Three proposed lower bounds for masses 5, 1 and 1 and charges −1, −1 and 3

In the 3D continuum (ħ = 1), three particles with masses 5, 1 and 1 and charges −1, −1 and 3 have
H = p₁²/10 + p₂²/2 + p₃²/2 + 1/r₁₂ − 3/r₁₃ − 3/r₂₃.
E is the bottom of the spectrum at zero total momentum, with no exchange symmetry imposed.
Test these claims.
(a) With reduced masses 5/6 and 1/2, the cross term p₁·p₂ vanishes for s orbitals and the repulsion is positive, so E ≥ −15/4 − 9/4.
(b) With reduced masses the bare state is exp(−5r₁₃/2 − 3r₂₃/2), where ⟨r₁₂⟩ ≤ 1.196. Bazley's projection gives E ≥ −6 + min(1/1.196, 27/16).
(c) Particle 1 has at least −15/4, and screens particle 2's attraction from 3 to 2, so E ≥ −15/4 − (1/2)·2²/2.

Final and intermediate bounds are rounded outwards (lower ones down, upper ones up) unless marked otherwise, with their coefficients rounded in the safe direction and the masses around a fixed centre up. The gap comes from the printed bounds.

1. A trial state. Any state's mean energy bounds E from above. Put r₁₂ = x + y, r₁₃ = x + z, r₂₃ = y + z, with volume r₁₂r₁₃r₂₃ dx dy dz. For the weight exp(−αx − βy − γz), let Π = αβγ. In units of 1/Π³, the overlap (the integral of 1) is 2(α + β + γ)(αβ + αγ + βγ) − 4Π, and the integral of 1/r₁₂ is 2α²β² + (α + β + γ)Π. By parts, ψ = e^(−F) has ⟨p²⟩ = ⟨∇²F⟩/2. Take ψ = exp(−r₁₂/2 − 5r₁₃/2 − r₂₃).
ψ² has (α, β, γ) = (6, 3, 7), Π = 126 and overlap 2·16·81 − 4·126 = 2088. 1/r₁₂ gives 2·18² + 2016 = 2664, 1/r₁₃ gives 2·42² + 2016 = 5544 and 1/r₂₃ gives 2·21² + 2016 = 2898.
Then p₁² gives (1/2)·2664 + (5/2)·5544 = 15192, p₂² gives (1/2)·2664 + 2898 = 4230 and p₃² gives (5/2)·5544 + 2898 = 16758. The kinetic energy is 0.1·15192 + (1/2)·4230 + (1/2)·16758 = 12013.2 and the net attraction is −2664 + 3·5544 + 3·2898 = 22662.
Multiplying the exponents by λ gives ⟨H⟩ ≤ 5.7535λ² − 10.853λ. At λ ≈ 0.9432, E ≤ −10.853²/(4·5.7535) ≤ −5.118.

2. A bound that holds. Since p₃² = (p₁ + p₂)² = 0.28p₁² − 7p₂²/18 + (25/18)(0.72p₁ + p₂)², the kinetic energy is at least that of masses 2.09 and 1.64 around a fixed centre. Without 1/r₁₂ the ground state is exp(−6.27r₁₃ − 4.92r₂₃), at −9.405 − 7.38 = −16.785, and the next level is 5.535 higher. The bare ground state has ⟨r₁₂⟩ = 3/12.54 + 3/9.84 − (3·6.27² + 7·6.27·4.92 + 3·4.92²)/(2·11.19³) ≤ 0.3991, so by Cauchy–Schwarz 1/r₁₂ is at least 1/0.3991 times its projector. That lifts this one state and leaves the next level where it is.
E ≥ −16.785 + min(1/0.3991, 5.535) ≥ −14.280.

3. The claims.
(a) comes to −6, which the bounds here don't decide. The argument fails. The term p₁·p₂ takes both signs, and a correlated state can make it negative.
(b) comes to about −5.164, which the bounds here don't decide, though a numerical estimate of E, −5.226 (uncertified), is below it. The argument fails. That state isn't an eigenfunction without repulsion. The term p₁·p₂ takes both signs, and a correlated state can make it negative.
(c) comes to −4.75, and is false: the trial state lies at least 0.368 below it. By Newton's theorem 1/r₂₃ is the most that a spherical cloud can repel, so this is an upper bound.

Result: −14.280 ≤ E ≤ −5.118. The gap is 179% of the trial state's total binding, 5.118.